A ring of 20 squares around 1/4 of a flux quantum

· A B C · ·
· D E F G ·
H I ○ ○ J K
L M ○ ○ ○ N
O P Q R S T

A flux f = 1/4 threads the hole ○, and the lettered unit squares are field-free, with Neumann walls. Bound the lowest eigenvalue λ₁ of the continuum magnetic Laplacian.

Bounds, including those on the difference between two levels, are rounded outwards (lower ones down, upper ones up). Gaps and that difference come from the printed bounds.

For an upper bound, let ψ have constant modulus, and let its phase change only across the strips from the hole to the outside: N, Q, R and S of length 1; BE, CF, GJ, HI, JK and LM of length 2. They cross at right angles in J, and add like resistors, to Σ1/length = 7, so λ₁ ≤ (π/2)²/(20×7) ≤ 0.0177.

From below, split ψ into its means on the squares and a remainder, which costs at least π². That gives 1/λ₁ ≤ 1/a + 1/π², where a is the lowest level of the squares' graph Laplacian, with the phase π/2 on PQ. Less 0.00955, that matrix has these Gaussian pivots:

square | neighbours | diagonal | pivot
A | B D | 1.99045 | 1.990
B | A C E | 2.99045 | 2.488
C | B F | 1.99045 | 1.589
D | A E I | 2.99045 | 2.361
E | B D F | 2.99045 | 1.822
F | C E G | 2.99045 | 1.397
G | F J | 1.99045 | 1.275
H | I L | 1.99045 | 1.990
I | D H M | 2.99045 | 1.695
J | G K | 1.99045 | 1.170
K | J N | 1.99045 | 1.136
L | H M O | 2.99045 | 2.331
M | I L P | 2.99045 | 1.630
N | K T | 1.99045 | 1.097
O | L P | 1.99045 | 1.362
P | M O Q | 2.99045 | 1.031
Q | P R | 1.99045 | 1.020
R | Q S | 1.99045 | 1.010
S | R T | 1.99045 | 1.000
T | N S | 1.99045 | 0.00017

All 20 are positive, so a > 0.00955 and λ₁ ≥ 0.00954. On Crouzeix–Raviart triangles of diameter h:

h | edges | Liu's bound | linear Ritz | gap/Ritz | time
1 | 136 | 0.0107 | 0.0134 | 20% | 20 ms
1/2 | 512 | 0.0113 | 0.0125 | 9.6% | 40 ms
1/4 | 1984 | 0.01165 | 0.01207 | 3.5% | 70 ms
1/8 | 7808 | 0.01177 | 0.01194 | 1.4% | 0.3 s

Given Liu's bound on a higher level, Lehmann–Goerisch with quartic elements encloses two.

f | graph bound | given | λ₁ | λ₂ | strips' bound
1/16 | 0.000607 | λ₃ ≥ 0.218 | 0.0007537 to 0.0007538 | 0.1737 to 0.1738 | π²/8960 ≤ 0.00111
1/8 | 0.00241 | λ₃ ≥ 0.241 | 0.003006 to 0.003007 | 0.1536 to 0.1537 | π²/2240 ≤ 0.00441
1/4 | 0.00954 | λ₃ ≥ 0.288 | 0.01185 to 0.01186 | 0.1160 to 0.1161 | π²/560 ≤ 0.0177
3/8 | 0.0204 | λ₃ ≥ 0.33 | 0.02552 to 0.02554 | 0.08471 to 0.08472 | 9π²/2240 ≤ 0.0397
7/16 | 0.0261 | λ₃ ≥ 0.344 | 0.03263 to 0.03264 | 0.07317 to 0.07318 | 7π²/1280 ≤ 0.0540
1/2 | 0.0290 | λ₃ ≥ 0.35 | 0.03618 to 0.03619 | 0.06814 to 0.06815 | π²/140 ≤ 0.0705

At f = 1/2 they avoid crossing by 0.0319 to 0.0320, and the lower quartic state has these probabilities, in percent and uncertified:

  · 8.0 7.7 7.0   ·   ·
  · 7.9 7.4 6.3 4.7   ·
7.5 7.5   ○   ○ 3.2 1.9
7.0 6.6   ○   ○   ○ 0.7
6.5 5.4 3.2 1.2 0.2 0.1